A two-dimensional acceptor with heavy–light hole mixing

In effective atomic units H = ½p² + 0.3[(p_x² − p_y²)σ_x + 2p_xp_yσ_y] − 0.1σ_z − 1/r, with Pauli matrices σ for the two hole subbands. Enclose E, the lowest level with F_z = L_z + σ_z = −1, in the 2D continuum.

Bounds are rounded outwards (lower ones down, upper ones up), and each ε up to which W ≥ 0 is proved is rounded down. Gaps and percentages come from the printed numbers.

The bands' inverse masses are 0.4 and 1.6. At p = 0 the states σ_z = 1, −1 have energies −0.1 and 0.1, so the lowest edge is E₀ = −0.1. The kinetic energy is ½p·Gp for a 4×4 matrix G, whose symmetric choice has eigenvalues −0.2, 1 (×2) and 2.2. The momenta commute, so 0.6iε_abσ_z can be added to G_ab for free, which makes them 0.4 (×3) and 2.8.

The kinetic energy is at least 0.2p², and the sector's lowest Coulomb level has n = 1/2, so E ≥ −1/(2·0.4·0.5²) − 0.1 ≥ −5.100. From above, the trial function e^(−λr) with n, m, spin = 1/2, 0, ↓ has ⟨H⟩ = 0.5λ² − 2λ + 0.1, and λ = 2 gives E ≤ −1.9.

To prove E ≥ ε, show that H − ε has no negative eigenvalue. For a share t of the kinetic energy, write H − ε = [t(p² + λ²)/2 − 1/r] + W. The bracket is diagonal in the Sturmians, which are Coulomb functions with the common exponent λ and ⟨1/r⟩ = 1. Its entries are tλn − 1, with n = radial nodes + |m| + ½, so only the first few are negative. W is a sum of squares ‖Xψ‖². Projecting each Xψ on a few Sturmians can only lower it, and leaves a finite matrix (Bazley–Fox).

Take t = 0.39, λ = 4 and ε = −3.221, so that W = ½p·(G − 0.39)p + diag(0.001, 0.201). Drop the last term, which is positive. Let c₁ to c₁₀ be ψ's coefficients on (n, m, spin) = (1/2, 0, ↓), (3/2, 0, ↓), (5/2, 0, ↓), (5/2, −2, ↑), (7/2, 0, ↓), (7/2, −2, ↑), (9/2, 0, ↓), (9/2, −2, ↑), (11/2, 0, ↓), (11/2, −2, ↑). The bracket is nonnegative on all others, and on these it gives
  −0.22c₁² + 1.34c₂² + 2.9c₃² + 2.9c₄² + 4.46c₅² + 4.46c₆² + 6.02c₇² + 6.02c₈² + 7.58c₉² + 7.58c₁₀².
Projected on n ≤ 9/2, the term in p·(G − t)p adds
  0.5693(c₁ + (6/7)c₂ − (5/14)c₃ − 2.151c₄ − (1/2)c₅ − (15√30/61)c₆ − (9/14)c₇ − 0.9998c₈ − (5/14)c₉ − 0.5091c₁₀)²
  + 1.046(c₂ + (3/4)c₃ + (15√6/122)c₄ − (7/12)c₅ − 1.571c₆ − (3/4)c₇ − 1.166c₈ − (5/12)c₉ − 0.5939c₁₀)²
  + 1.373(c₃ + (10√6/61)c₄ + (5/9)c₅ + 0.2993c₆ − c₇ − (30√10/61)c₈ − (5/9)c₉ − 0.7919c₁₀)²
  + 0.09829(c₄ + 0.4228c₆ − 0.06333c₈ − 0.03225c₁₀)²
  + 1.356(c₅ + (6√30/61)c₆ − c₉ − (6√210/61)c₁₀)²
  + 0.1125(c₆ + 0.4609c₈ − 0.07626c₁₀)²
  + 0.1108(c₈ + (√21/7)c₁₀)²
  + 0.05934(c₁₀)².
The sum has the diagonal 0.349, 2.80, 4.93, 5.95, 6.74, 8.72, 8.22, 11.5, 9.61, 11.8. Eliminating c₁₀ down to c₁ gives the pivots 11.8, 8.90, 10.6, 7.10, 8.23, 5.68, 5.70, 3.78, 1.95, 0.027. With no negative pivots, E ≥ −3.221.

Now every square is projected on n ≤ N + 1. The upper bound is Rayleigh–Ritz's on n ≤ N, with its own λ, and both are checked in interval arithmetic.
N | functions | λ | t | lower | upper | gap/binding | seconds, given λ
1/2 | 1 | 4 | 0.38 | −3.17 | −1.90 | 0.47 | 0.08
3/2 | 2 | 3.5 | 0.39 | −3.10 | −1.90 | 0.44 | 0.08
5/2 | 4 | 3.5 | 0.39 | −2.96 | −2.69 | 0.10 | 0.08
9/2 | 8 | 3.5 | 0.39 | −2.878 | −2.777 | 0.037 | 0.08
13/2 | 12 | 3.5 | 0.39 | −2.848 | −2.795 | 0.020 | 0.08
19/2 | 18 | 3.5 | 0.39 | −2.829 | −2.8018 | 0.010 | 0.09
27/2 | 26 | 3.5 | 0.39 | −2.819 | −2.8048 | 0.0052 | 0.09
39/2 | 38 | 3.5 | 0.39 | −2.8128 | −2.80595 | 0.0025 | 0.1
55/2 | 54 | 3.5 | 0.39 | −2.8098 | −2.80623 | 0.0013 | 0.1
79/2 | 78 | 3.5 | 0.39 | −2.8081 | −2.80633 | 6.5e-4 | 0.1
111/2 | 110 | 3.5 | 0.39 | −2.80726 | −2.80635 | 3.4e-4 | 0.2
159/2 | 158 | 3.5 | 0.39 | −2.80681 | −2.80636 | 1.7e-4 | 0.3
The binding energy obeys 2.70636 ≤ E₀ − E ≤ 2.70681, and relative gaps use its lower end. The earlier lower bounds fall short of the best upper one by 85% (heaviest mass) and 15% (the worked projection).

At N = 159/2 and λ = 3.5, a small t leaves more Sturmians with tλn < 1, and a large t makes W ≥ 0 fail sooner:
t | 1/(tλ) | W ≥ 0 is proved up to ε = | lower
0.04 | 7.14 | −0.345 | −2.819
0.1 | 2.86 | −0.713 | −2.8105
0.2 | 1.43 | −1.325 | −2.8081
0.39 | 0.733 | −2.489 | −2.80681

The best Ritz function's moments (uncertified), with the first trial's in brackets, are ⟨1/r⟩ ≈ 5.77 (4.00), ⟨r⟩ ≈ 0.375 (0.500), ⟨p²⟩ ≈ 11.3 (4.00) and ⟨σ_z⟩ ≈ −0.770 (−1.00). The weights of abs(m) = 0 and 2 are 0.8848 and 0.1152.

Other levels, bounded the same way:
sector | level | lower | upper | level − E ≥ | ≤
F_z = 1 | 1 | −2.9632 | −2.9627 | −0.1569 | −0.1558
F_z = 0 | 1 | −0.5670 | −0.5669 | 2.2393 | 2.2400
F_z = 2 | 1 | −0.4153 | −0.4152 | 2.3910 | 2.3917

Varying the coefficient of −σ_z:
coefficient of −σ_z | E₀ | binding at least | at most
0 | 0 | 2.8839 | 2.8844
0.05 | −0.05 | 2.7950 | 2.7955
0.1 | −0.1 | 2.7063 | 2.7069
0.2 | −0.2 | 2.5300 | 2.5307
0.4 | −0.4 | 2.1817 | 2.1824